Frustrating spins 1/2 on a trivalent cage of 3 triangles, 3 pentagons and 1 hexagon

All 10 sites have spin s = 1/2. H = Σ J Sᵢ·Sⱼ over 15 bonds:
J = 3 on 1–6, 2–4, 3–4, 6–7, 8–9, 9–10
J = −1 on 1–7, 2–3, 4–5, 5–6, 5–9, 8–10
J = x on 1–2, 3–10, 7–8
As x rises from 0, bound the first point x* at which the ground state's total spin changes.

Bounds are rounded outwards (lower ones down, upper ones up), and the intercepts and slopes of the states' lines are rounded up. Percentages come from the printed bounds.

Write H = A + xB. For x ≤ 0, Lieb–Mattis applies to the sublattices {1,2,3,7,8,10} and {4,5,6,9}, of spins 6×1/2 = 3 and 4×1/2 = 2, so S = 1. Let E be the lowest energy with S = 1, and F that of the other 5 sectors. Certified diagonalization (<0.1 s) gives, at x = 0:
S | multiplets | energy ≥ | slope ⟨B⟩ ≤
0 | 42 | −10.063 | −0.290
1 | 90 | −10.208 | 0.402
2 | 75 | −9.642 | 0.305
3 | 35 | −5.480 | 0.606
4 | 9 | −1.261 | 0.751
The one sector left out has energy ≥ 2.999.

Split B into solvable pieces:
  S₁·S₂ ≥ −(1/2)×(1/2 + 1) = −0.75; likewise S₃·S₁₀ and S₇·S₈
So B ≥ −3×0.75 = −2.25. By Weyl, F ≥ −10.063 − 2.25x while E's state at x = 0 gives E ≤ −10.207 + 0.402x, so x* ≥ 0.144/2.652 ≥ 0.0542.

E and F are concave, so they lie above their chords and below their states' lines ⟨A⟩ + x⟨B⟩. The spin holds while one of E's lines is under F's chords, and has changed once one of F's lines is under E's chords. A coarse scan first finds the spin changed at x = 0.5, so start there.
x = 0.5: E ≥ −10.02 with line −10.194 + 0.349x, and F ≥ −10.233 (S = 0) with line −10.037 − 0.388x.
  −10.207 + 0.402x minus F's chord is −0.144 at 0 and 0.227 at 0.5, so x* ≥ 0.5×0.144/0.371 ≥ 0.194.
  S = 0's line from x = 0, −10.062 − 0.29x, minus E's chord is 0.146 at 0 and −0.187 at 0.5, so x* ≤ 0.5×0.146/0.333 ≤ 0.220.
x = 0.2: E ≥ −10.1296 with line −10.2057 + 0.3813x, and F ≥ −10.1243 (S = 0) with line −10.0583 − 0.3298x.
  [0, 0.2] is safe: at worst, at 0.2, −10.129 < −10.125.
  −10.2057 + 0.3813x minus F's chord is −0.00514 at 0.2 and 0.21795 at 0.5, so x* ≥ 0.2 + 0.3×0.00514/0.22309 ≥ 0.2069.
  −10.0583 − 0.3298x minus E's chord is 0.00534 at 0.2 and −0.2032 at 0.5, so x* ≤ 0.2 + 0.3×0.00534/0.20854 ≤ 0.2077.
x = 0.208: E ≥ −10.1265 with line −10.2055 + 0.3805x, and F ≥ −10.127 (S = 0) with line −10.058 − 0.3314x.
  −10.2057 + 0.3813x minus F's chord is −0.00514 at 0.2 and 0.0006104 at 0.208, so x* ≥ 0.2 + 0.008×0.00514/0.0057504 ≥ 0.2071.
  −10.058 − 0.3314x minus E's chord is 0.00532 at 0.2 and −0.0004312 at 0.208, so x* ≤ 0.2 + 0.008×0.00532/0.0057512 ≤ 0.2075.

So 0.2071 ≤ x* ≤ 0.2075. The width is 0.19% of the lower end, and Weyl's bound reached 26% of that end. To first order in x, S = 0 would cross at (−10.063 + 10.208)/(0.402 + 0.29) ≈ 0.210. Classical spins start to cant near 0.278. Further diagonalization finds a ground state with S = 0 at x = 0.208, 0.5, 1, 1.5 and 2; S = 1 at x = 3, 5 and 10.